Second-order bounds on the dipole moment μ_z of cyanogen iodide

Cyanogen iodide, ICN, is linear, in the order I–C–N along z. It has I–C = 2.01 Å and C–N = 1.16 Å. Ĥ is the Coulomb Hamiltonian of 10 electrons (28 more are frozen) in 8 orbitals: 9σ² 3π⁴ 4π⁴ of Hartree–Fock (RHF) in def2-TZVP (whose core potential replaces a further 28 electrons, not counted in the labels), and the span of their 3 most occupied MP2 natural virtuals. Its rounded integrals define a finite-basis problem, not the continuum one. Energies are in Eh, with totals counted from E(RHF) = −388.981 Eh. The Fock levels are 9σ −0.563, 3π −0.521, 4π −0.413, 5π 0.296 and 10σ 0.703. Percentages are uncertified weights of vectors in excitations i → a of the RHF determinant (only the largest are listed).

ψ is the lowest of 326 ¹A₁ states (in C₂v), and A is the dipole moment μ_z, Σqz over all charges q, about the centre of nuclear charge (in D). Operators are projected on these states. Enclose ⟨A⟩ in ψ with a width quadratic in the error of the trial states φ: the normalized Møller–Plesset wavefunctions through a given order. A sharp floor under the second level may be used. Bounds are rounded outwards. Widths are taken from the printed bounds; other table entries, intermediate steps and diagnostics use unrounded values.

As exceptions, shares of the width and ratios quoted in the text come from the printed numbers. The bound s on the sine of φ's angle to ψ is rounded up.

The one-electron matrix of A has the rounded eigenvalues −12.67 (×2), −11.71, −7.47, −7.06 (×2), 2.6 (×2), and the frozen electrons add 48.02. Filling the unrounded ones from either end with 5 pairs gives A₋ = −55.2 ≤ A ≤ A₊ = 15.3. The second ¹A₁ level (49% 4π → 5π), rounded down, is β = 0.305. A verified Cholesky factorization of Ĥ − β plus a rank-one term proves that only ψ lies below it (this step needs the whole matrix, and is not timed below). Let E and a be the means in φ, r = (Ĥ − E)φ, σ = ‖r‖ and f = (A − a)φ. By Temple and Eckart, the sine of φ's angle to ψ is at most s = σ/√(σ² + (β − E)²).

For x ⊥ φ, subtracting [Ĥ, |x⟩⟨φ| − |φ⟩⟨x|] from A leaves ⟨A⟩ unchanged since ψ is an eigenstate (the hypervirial theorem). In φ, the mean becomes a′ = a − 2⟨r, x⟩ and the spread ρ = ‖f − Kx‖, where K is Ĥ − E projected off φ. Splitting ψ along and across φ then puts ⟨A⟩ between a′ ∓ 2sρ + s²(A∓ − a′ ∓ 2σ‖x‖), and solving Kx ≈ f removes the term linear in s.

Order 3 has E = −0.0976 and σ = 0.01635, so s = 0.01635/√(0.01635² + 0.4026²) ≈ 0.0406. It has a = −3.847, ‖f‖ = 5.827 and ⟨r, f⟩ = −0.00308. On f, K has mean 0.76714 and root mean square 0.81235, so the best multiple is x = (0.76714/0.81235²) f = 1.16 f, with ρ = 5.827×√(1 − (0.76714/0.81235)²) ≈ 1.92. With x minimizing ρ among m vectors f, Kf, …:
m | ms | ρ | ‖x‖ | a′ | 2sρ | lower | upper
0 | – | 5.83 | 0 | −3.847 | 0.473 | −4.5 | −3.3
1 | 0.5 | 1.92 | 6.77 | −3.840 | 0.156 | −4.09 | −3.65
2 | 2 | 1.14 | 7.96 | −3.842 | 0.0929 | −4.02 | −3.71
4 | 4 | 0.303 | 8.82 | −3.841 | 0.0246 | −3.96 | −3.78
8 | 5 | 0.0238 | 8.92 | −3.841 | 0.00193 | −3.93 | −3.80
16 | 8 | 4.08×10⁻⁵ | 8.92 | −3.841 | 3.31×10⁻⁶ | −3.93 | −3.80

At m = 8 the bounds are −3.841 − 0.00193 − 0.00165×(51.36 + 0.29) and −3.841 + 0.00193 + 0.00165×(19.14 + 0.29). The two terms in ρ are then 3.0% of the width, against 79% at m = 0. The last x is 85% 4π → 5π, and its largest contributions to a′ − a are −0.0082 (4π → 5π), 0.0049 (3π² → 5π²) and −0.0043 (3π 4π² → 5π³).

Diagonalization gives −3.8407, from which these errors are counted. Each row uses the first m within 15% of its best width (before clipping to A's range), and the last column divides its width by 0.0973, the distance from RHF's −3.9380 to the uncertified true −3.8407 (A₋ or A₊ marks a bound no better than that):
φ | dimension | σ | s | error of a | of the last a′ | width at m = 0 | m used | lower | upper | relative width
RHF | 1 | 0.399 | 0.795 | −0.097 | −0.12 | 63 | 1 | −46 | A₊ | 630
order 1 | 43 | 0.135 | 0.324 | −0.020 | −0.012 | 16 | 4 | −9.8 | −1.3 | 87
order 2 | 249 | 0.0371 | 0.0920 | −0.030 | −0.0023 | 2.8 | 8 | −4.29 | −3.67 | 6.4
order 3 | 326 | 0.0163 | 0.0406 | −0.0061 | −0.00062 | 1.2 | 8 | −3.93 | −3.80 | 1.3
order 4 | 326 | 0.00810 | 0.0202 | −0.0052 | −0.00014 | 0.51 | 8 | −3.863 | −3.832 | 0.32
order 6 | 326 | 0.00276 | 0.00685 | −0.0021 | −2.6×10⁻⁶ | 0.17 | 16 | −3.8432 | −3.8397 | 0.036
order 8 | 326 | 0.00152 | 0.00379 | −0.00063 | 2.8×10⁻⁶ | 0.089 | 16 | −3.8415 | −3.8404 | 0.011

From order 1 to order 8, s falls 85-fold, the plain width 180-fold and the corrected one 7700-fold. The RHF value, −3.93803, is first excluded by order 3, and order 8 proves that correlation in this space raises ⟨A⟩ by 0.0965 to 0.0977 D. ⟨A⟩ is negative, as order 1 is the first to prove, so that the N end is the negative one. Of the uncertified shift, 0.097, changes of occupation (chiefly 9σ −0.015, 3π −0.086, 4π −0.031, 5π +0.120 and 10σ +0.012) supply −0.408. The other 0.505 is off-diagonal, A_pq times the density matrix, with its largest term from 3π–4π (4×5.04×0.0253 ≈ 0.51).

Changing C–N from 1.16 Å, with new orbitals, order 8 gives:
C–N | RHF | range | s | m | ρ | a′ | lower | upper
1.40 Å | −4.501 | [−60.2, 17.6] | 0.017 | 8 | 0.025 | −4.161 | −4.177 | −4.154
1.60 Å | −5.018 | [−64.1, 21.2] | 0.049 | 8 | 0.10 | −4.28 | −4.44 | −4.21
1.90 Å | −6.012 | [−69.7, 25.7] | no bound | – | – | – | – | –